The head of the 1 ← 0 band of ¹¹B³⁷Cl

For the ¹Σ⁺ state of ¹¹B³⁷Cl, let ρ = r/(1.725 Å) > 0 be the scaled bond length and z = 1 − 1/ρ. At rotational quantum number J, in cm⁻¹,

H_J = 0.6678(−d²/dρ² + J(J + 1)/ρ²) + V, V = 262700z² − 266000z³ − 73000z⁴ + 31000z⁵ + 2500000z⁶.

The constant B = 0.6678 belongs to the reduced mass 8.4829 u. V was fitted to CCSD(T)/def2-TZVPP energies from 1.49 to 2.15 Å (rms error 3 cm⁻¹ about its unrounded minimum) and made to keep a single well outside that range; the rounded numbers define H_J.

Its eigenvalues are E(v, J), v = 0, 1, …. The R branch has lines R(J) = E(1, J + 1) − E(0, J). Find a J at which they stop rising and turn back, and prove it. All claims are about this model, not about experiment.

Bounds, including derived ones, are rounded outwards (lower ones down, upper ones up). Widths come from the rounded bounds, not all of which are printed.

An uncertified grid solution has rotational constants B₀ = 0.664583 and B₁ = 0.658171. With m = J + 1 the lines are then near 826.64 + 1.322754m − 0.006412m², highest at J ≈ 102.1. The centrifugal term −4Dm³, with D = 0.6678²/262700 = 1.70×10⁻⁶, moves this to 89.2, and the grid's own lines peak at J = 89. A proof needs opposite signs for

R(89) − R(88) = E(1, 90) − E(1, 89) − E(0, 89) + E(0, 88),
R(90) − R(89) = E(1, 91) − E(1, 90) − E(0, 90) + E(0, 89).

Upper bounds alone decide neither. Sharp lower bounds up to v = 1 need a rough one on v = 2. Sturm's theorem gives V ≥ 190000(z + 0.006)² − 26 on z < 1. This Kratzer potential has the exact levels 190000·1.006²·(1 − g/n²) − 26, with g = 190000/0.6678 = 284516.322 and n = v + ½ + √(g + (J + ½)²). Hence E(2, 88) ≥ 6844.1 (n = 543.192678), E(2, 89) ≥ 6956.4 (n = 543.357257), E(2, 90) ≥ 7069.8 (n = 543.523634) and E(2, 91) ≥ 7184.3 (n = 543.691807).

At J = 90, the 2 functions ρ^(610.3 + k) exp(−594ρ), k = 0, 1, have Ritz values θ = 5746.72, 6521.17, rounded up. The residuals (H − θᵢ)φᵢ of the Ritz vectors have the Gram matrix

G ≈ [218.1, −96.91; −96.91, 824.6].

The distances to 7069.8 are d = 1323, 548.6. Lehmann's lower bounds are the eigenvalues of the matrix form of Temple's formula,

θᵢδᵢⱼ − Gᵢⱼ/√(dᵢdⱼ) ≈ [5746.55, 0.11; 0.11, 6519.66],

namely E(0, 90) ≥ 5746.54 and E(1, 90) ≥ 6519.66.

The table's first two rows take their upper bounds from ρ^610.3 to ρ^611.3, times exp(−594ρ), and each later row adds one power at either end. Widths of enclosures are relative to 2B = 1.3356, the spacing of lines near the band's origin. Bounds that are not printed are kept to 7 decimals. Lehmann's times leave out optimizing the Kratzer potential and the exponents.

lower bounds | width of E(0, 90) | width of E(1, 90) | R(89) − R(88) | R(90) − R(89) | time
Kratzer | 3540% | 10100% | [−183, 183] | [−182, 183] | 100 ms
Lehmann, 2 functions | 13% | 113% | [−1.8, 1.8] | [−1.8, 1.9] | 20 ms
Lehmann, 4 functions | 0.18% | 108% | [−1.5, 1.5] | [−1.5, 1.5] | 20 ms
Lehmann, 6 functions | 0.0085% | 0.14% | [0.0129, 0.0170] | [−0.0033, 0.0005] | 30 ms
Lehmann, 8 functions | 2.2×10⁻⁵% | 0.0022% | [0.014844, 0.014895] | [−0.001525, −0.001454] | 30 ms
Lehmann, 10 functions | 7.5×10⁻⁶% | 7.5×10⁻⁵% | [0.0148720, 0.0148743] | [−0.0014863, −0.0014840] | 40 ms

Both signs are first decided with 8 functions. The last row gives

J | E(0, J) | E(1, J + 1) | R(J)
88 | [5518.4425678, 5518.4425679] | [6407.2954402, 6407.2954413] | [888.8528723, 888.8528735]
89 | [5631.9479640, 5631.9479641] | [6520.8157096, 6520.8157106] | [888.8677455, 888.8677466]
90 | [5746.6190780, 5746.6190781] | [6635.4853384, 6635.4853395] | [888.8662603, 888.8662615]

So the R branch of ¹¹B³⁷Cl turns back at J = 89, about 62.2 cm⁻¹ above the band's origin. The rigid estimate 102.1 is 13 lines too late, and the corrected one, 89.2, names the right line.

Gaps and ratios use the printed bounds unless stated. Intermediate decimals and uncertified values are each rounded from full precision.